Where are the electrons of Lr³⁴⁺?

The lawrencium ion Lr³⁴⁺ has 69 electrons and a fixed nucleus, with H = Σᵢ(−½∇ᵢ² − 103/rᵢ) + W (continuum, nonrelativistic, atomic units), where W sums 1/rᵢⱼ over 2346 pairs. Let n count the electrons within R of the nucleus. Bound ⟨n⟩ in an exact ground state, of energy E, for R = 0.019, 0.065, 0.17, 0.47 and 0.81 bohr.

Bounds are rounded outwards (lower ones down, upper ones up). The gap and percentages come from the printed numbers.

The Hartree–Fock determinant [Xe] 4f¹⁴ 5d ²D gives E ≤ −33036. So for any number t, a lower bound L on H + tn gives, in the ground state, t⟨n⟩ ≥ L − E ≥ L + 33036. Smearing the 69 electrons to Gaussians of width s lowers their repulsion, and their difference from a screening charge (charges q shaped like exp(−r²/a²)) has a positive Coulomb energy. Dropping that square gives Onsager's inequality W ≥ Σᵢu(rᵢ) − D, with u(r) = maxₛ[Σq erf(r/√(a² + s²))/r − 1/(√(2π)s)] and D = ΣΣqq′/√(π(a² + a′²)). That leaves independent electrons, whose lowest levels we add up. At t = 0, (q, a) = (3.2, 0.019), (12.5, 0.065), (31.2, 0.19), (21.8, 0.4) gives D ≤ 9828.30 (the unrounded sum of self-energies near 215, 959, 2044, 474 and cross terms near 666, 590, 197, 2191, 759, 1733). At a few radii, with one term for each Gaussian and the smeared electron's self-energy last, adding the terms as rounded:

r | best s | u(r) | screened charge 103 − ru
0.01 | 0.011 | 154 + 212 + 185 + 61 − 36 = 576 | 97.2
0.02 | 0.013 | 125 + 206 + 184 + 61 − 31 = 545 | 92.1
0.05 | 0.022 | 63.0 + 174.3 + 180.0 + 61.1 − 18.1 = 460.3 | 80.0
0.1 | 0.034 | 32.0 + 118.3 + 167.3 + 60.0 − 11.7 = 365.9 | 66.4
0.2 | 0.058 | 16.0 + 62.4 + 131.9 + 56.2 − 6.9 = 259.6 | 51.1
0.5 | 0.15 | 6.40 + 25.00 + 62.18 + 39.33 − 2.66 = 130.25 | 37.9
1 | 0.38 | 3.20 + 12.50 + 31.17 + 21.57 − 1.05 = 67.39 | 35.6

Lower bounds on the filled levels of −½∇² − 103/r + u are 1s² −4743.22, 2s² −881.37, 2p⁶ −859.25, 3s² −262.27, 3p⁶ −250.81, 3d¹⁰ −228.89, 4s² −98.94, 4p⁶ −93.30, 4d¹⁰ −82.60, 4f¹⁴ −67.68, 5s² −48.65, 5p⁶ −46.06, 5d −41.27, so E ≥ −23669.11 − 9828.30 ≥ −33498. That gap, 462 or 1.4% of the upper bound's size, gets divided by t, so t can't be small, while a large t distorts the atom.

The term tn is a barrier of radius R for t > 0, which bounds the count from below, and a well for t < 0, which bounds it from above. The screening is refitted each time. The table has the best t tried from a round series, and, if that gives information, a smaller and a larger one.

R | t | L | count
0.019 | 1000 | −31620 | ≥ 1.4
0.019 | 2000 | −29918 | ≥ 1.5
0.019 | 5000 | −26090 | ≥ 1.3
0.019 | −1000 | −35561 | ≤ 2.6
0.019 | −2000 | −37835 | ≤ 2.4
0.019 | −5000 | −46530 | ≤ 2.7
0.065 | 200 | −31580 | ≥ 7.2
0.065 | 500 | −29025 | ≥ 8.0
0.065 | 1000 | −25864 | ≥ 7.1
0.065 | −200 | −35600 | ≤ 12.9
0.065 | −500 | −39164 | ≤ 12.3
0.065 | −1000 | −46374 | ≤ 13.4
0.17 | 70 | −31578 | ≥ 20.8
0.17 | 150 | −29576 | ≥ 23.0
0.17 | 300 | −26629 | ≥ 21.3
0.17 | −70 | −35597 | ≤ 36.6
0.17 | −150 | −38279 | ≤ 35.0
0.17 | −300 | −44118 | ≤ 37.0
0.47 | 30 | −31735 | ≥ 43.3
0.47 | 70 | −29686 | ≥ 47.8
0.47 | 150 | −26898 | ≥ 40.9
0.47 | −100 | −39933 | ≤ 68.97
0.47 | −200 | −46766 | ≤ 68.7
0.47 | −500 | −67394 | ≤ 68.8
0.81 | 30 | −31524 | ≥ 50.4
0.81 | 70 | −29191 | ≥ 54.9
0.81 | 150 | −25966 | ≥ 47.1
0.81 | −1000 | −102463 | ≤ 69.5 (no information)

For the barrier of height 2000 and radius 0.019, (q, a) = (2.9, 0.021), (12.6, 0.067), (31.4, 0.19), (21.9, 0.41) gives D ≤ 9623.79 and, per electron, the lower bounds 1s² −3397.15, 2p⁶ −803.51, 2s² −773.01, 3s² −238.67, 3p⁶ −236.82, 3d¹⁰ −231.48, 4s² −92.44, 4p⁶ −89.48, 4d¹⁰ −83.52, 4f¹⁴ −68.56, 5s² −46.33, 5p⁶ −44.67, 5d −41.51, so H + tn ≥ −20293.43 − 9623.79 ≥ −29918. Hence ⟨n⟩ ≥ (−29918 + 33036)/2000 ≥ 1.5.

For the well of depth 2000 and radius 0.019, (q, a) = (3.9, 0.018), (12.4, 0.065), (30.9, 0.19), (21.6, 0.4) gives D ≤ 10109.43 and, per electron, the lower bounds 1s² −6283.66, 2p⁶ −965.91, 2s² −954.96, 3s² −277.52, 3p⁶ −275.86, 3d¹⁰ −225.50, 4s² −103.08, 4p⁶ −100.23, 4d¹⁰ −81.55, 4f¹⁴ −66.68, 5s² −49.99, 5p⁶ −48.32, 5d −40.87, so H + tn ≥ −27725.23 − 10109.43 ≥ −37835. Hence ⟨n⟩ ≤ (−37835 + 33036)/(−2000) ≤ 2.4.

Taking the best rows, and that the count lies between 0 and 69:

R | subshells with ⟨r⟩ < R | determinant's count | certified count | enclosed charge 103 − ⟨n⟩
0.019 | 1s | 2.0 | 1.5 to 2.4 | 100.6 to 101.5
0.065 | 1s 2s 2p | 9.9 | 8.0 to 12.3 | 90.7 to 95.0
0.17 | 1s 2s 2p 3s 3p 3d | 28.3 | 23.0 to 35.0 | 68.0 to 80.0
0.47 | 1s 2s 2p 3s 3p 3d 4s 4p 4d 4f | 59.8 | 47.8 to 68.7 | 34.3 to 55.2
0.81 | 1s 2s 2p 3s 3p 3d 4s 4p 4d 4f 5s 5p 5d | 68.0 | 54.9 to 69.0 | 34.0 to 48.1

The intervals span 45%, 43%, 42%, 35% and 21% of the determinant's counts. On average at most 14.1 electrons lie beyond 0.81 bohr.